Rydberg blockade on a 24-site fragment of the simple cubic lattice, at detuning Δ = 2

Among 24 atoms, the blockaded pairs are 1–2, 1–4, 1–7, 2–3, 2–5, 2–8, 3–6, 3–9, 4–5, 4–10, 5–6, 5–11, 6–12, 7–8, 7–10, 7–13, 8–9, 8–11, 8–14, 9–12, 9–15, 10–11, 10–16, 11–12, 11–17, 12–18, 13–14, 13–16, 13–19, 14–15, 14–17, 14–20, 15–18, 15–21, 16–17, 16–22, 17–18, 17–23, 18–24, 19–20, 19–22, 20–21, 20–23, 21–24, 22–23, 23–24. No such pair may be doubly excited. In units of half the Rabi frequency, H = −Σ σˣᵢ − Δk on the allowed configurations, where k counts excited atoms and Δ = 2. Bound the lowest energy E₀.

Bounds, including those on Hψ/ψ, ⟨k⟩ and the cliques' levels, are rounded outwards (lower ones down, upper ones up) unless marked ≈. Widths come from the printed bounds.

Keeping the blockade only inside the cliques {1,4}, {2,3}, {5,6}, {7,8}, {9,12}, {10,11}, {13,14}, {15,18}, {16,17}, {19,22}, {20,23}, {21,24} enlarges the space, which can only lower the energy. Each clique is then a superatom whose drive grows as √size, with lowest level −(2 + √(4 + 4×2))/2 > −2.733, so E₀ ≥ −12×2.733 = −32.796.

Off-diagonal elements are ≤ 0, so E₀ ≥ min Hψ/ψ for any ψ > 0 (Barta). The N(k) configurations with k excitations leave at most F(k) atoms free to be excited. Take ψ = 1.36ᵏ. Then Hψ/ψ (last column) is lowest for an excited set that leaves the most free:
k | N | such a set | its free atoms | F | −k/1.36 − 2k − 1.36F ≥
0 | 1 | {} | {1…24} | 24 | −32.64
1 | 24 | {1} | {3,5,6,8…24} | 20 | −29.94
2 | 230 | {1,3} | {5,8,10…24} | 17 | −28.6
3 | 1148 | {1,3,5} | {8,10,12…24} | 15 | −28.61
4 | 3278 | {1,3,5,8} | {10,12,13,15…24} | 13 | −28.63
5 | 5584 | {1,3,5,8,10} | {12,13,15,17…24} | 11 | −28.64
6 | 5830 | {1,3,5,8,10,12} | {13,15,17,19…24} | 9 | −28.66
7 | 3868 | {1,3,5,8,10,12,13} | {15,17,20…24} | 7 | −28.67
8 | 1740 | {1,3,5,8,10,12,13,15} | {17,20,22,23,24} | 5 | −28.69
9 | 568 | {1,3,5,8,10,12,13,17,22} | {15,20,21,24} | 4 | −30.06
10 | 140 | {1,3,5,8,10,12,13,15,17,20} | {22,24} | 2 | −30.08
11 | 24 | {1,3,5,8,10,12,13,15,17,20,22} | {24} | 1 | −31.45
12 | 2 | {1,3,5,8,10,12,13,15,17,20,22,24} | {} | 0 | −32.83
So this ψ gives E₀ ≥ −32.83. From above, ψ = 3ᵏ weights the rows by N×9ᵏ, mostly k = 8 (3.5%), k = 9 (10.4%), k = 10 (23.0%), k = 11 (35.5%) and k = 12 (26.6%). The unrounded weights give ⟨k⟩ ≥ 10.679, so E₀ ≤ −(2 + 2/3)⟨k⟩ ≤ −28.47.

Now let ψ be any function of k. Barta gives E₀ ≥ −29.81 if every ratio r(k) = ψ(k+1)/ψ(k) has F(k)r(k) ≤ 29.81 − 2k − k/r(k−1). Rounding each down:
  r(0) = 29.81/24 → 1.242
  r(1) = (29.81 − 2 − 1/1.242)/20 → 1.35
  r(2) = (29.81 − 4 − 2/1.35)/17 → 1.431
  r(3) = (29.81 − 6 − 3/1.431)/15 → 1.447
  r(4) = (29.81 − 8 − 4/1.447)/13 → 1.465
  r(5) = (29.81 − 10 − 5/1.465)/11 → 1.49
  r(6) = (29.81 − 12 − 6/1.49)/9 → 1.531
  r(7) = (29.81 − 14 − 7/1.531)/7 → 1.605
  r(8) = (29.81 − 16 − 8/1.605)/5 → 1.765
  r(9) = (29.81 − 18 − 9/1.765)/4 → 1.677
  r(10) = (29.81 − 20 − 10/1.677)/2 → 1.923
  r(11) = (29.81 − 22 − 11/1.923)/1 → 2.089
and finally 29.81 − 24 − 12/2.089 ≈ 0.066 ≥ 0. This is a tridiagonal eigenproblem with squared off-diagonals (k+1)F(k) = 24, 40, 51, 60, 65, 66, 63, 56, 45, 40, 22, 12. Rayleigh's upper bound replaces F(k) by its mean (k+1)N(k+1)/N(k), giving 24, 2²×230/24 ≈ 38.3, 3²×1148/230 ≈ 44.9, 4²×3278/1148 ≈ 45.7, 5²×5584/3278 ≈ 42.6, 6²×5830/5584 ≈ 37.6, 7²×3868/5830 ≈ 32.5, 8²×1740/3868 ≈ 28.8, 9²×568/1740 ≈ 26.4, 10²×140/568 ≈ 24.6, 11²×24/140 ≈ 20.7, 12²×2/24 ≈ 12.0.

Barta's and Rayleigh's bounds, each optimized separately, with parameters counted after symmetry and widths relative to the 4.9734 that driving provably gains below −24:
  ψ(k), from the two tridiagonal eigenvalues (12 parameters): [−29.8042, −28.5090], 26%
  a factor per excited atom (4 parameters): [−32.7847, −28.5191], 86%
  × a function of k (15 parameters, 0.1 s): [−29.8042, −28.5421], 25%
  × a factor per free atom (19 parameters, 0.3 s): [−29.0734, −28.9336], 2.8%
  × second-neighbour pair factors (32 parameters, 0.3 s): [−29.0136, −28.9366], 1.5%
  eigenvector (all 22,437 configurations): [−28.9735, −28.9734]

With 32 parameters, the ψ found by minimizing ⟨H⟩ has min Hψ/ψ ≈ −90.57, while Barta's best ψ has ⟨H⟩ ≈ −28.59.

Elsewhere ψ(k) gives [−5.05, −4.86] at Δ = −4, [−14.88, −12.16] at Δ = 0 and [−240.60, −240.59] at Δ = 20. For large Δ the ends approach −12Δ − 12/Δ and −12Δ − 12.0/Δ.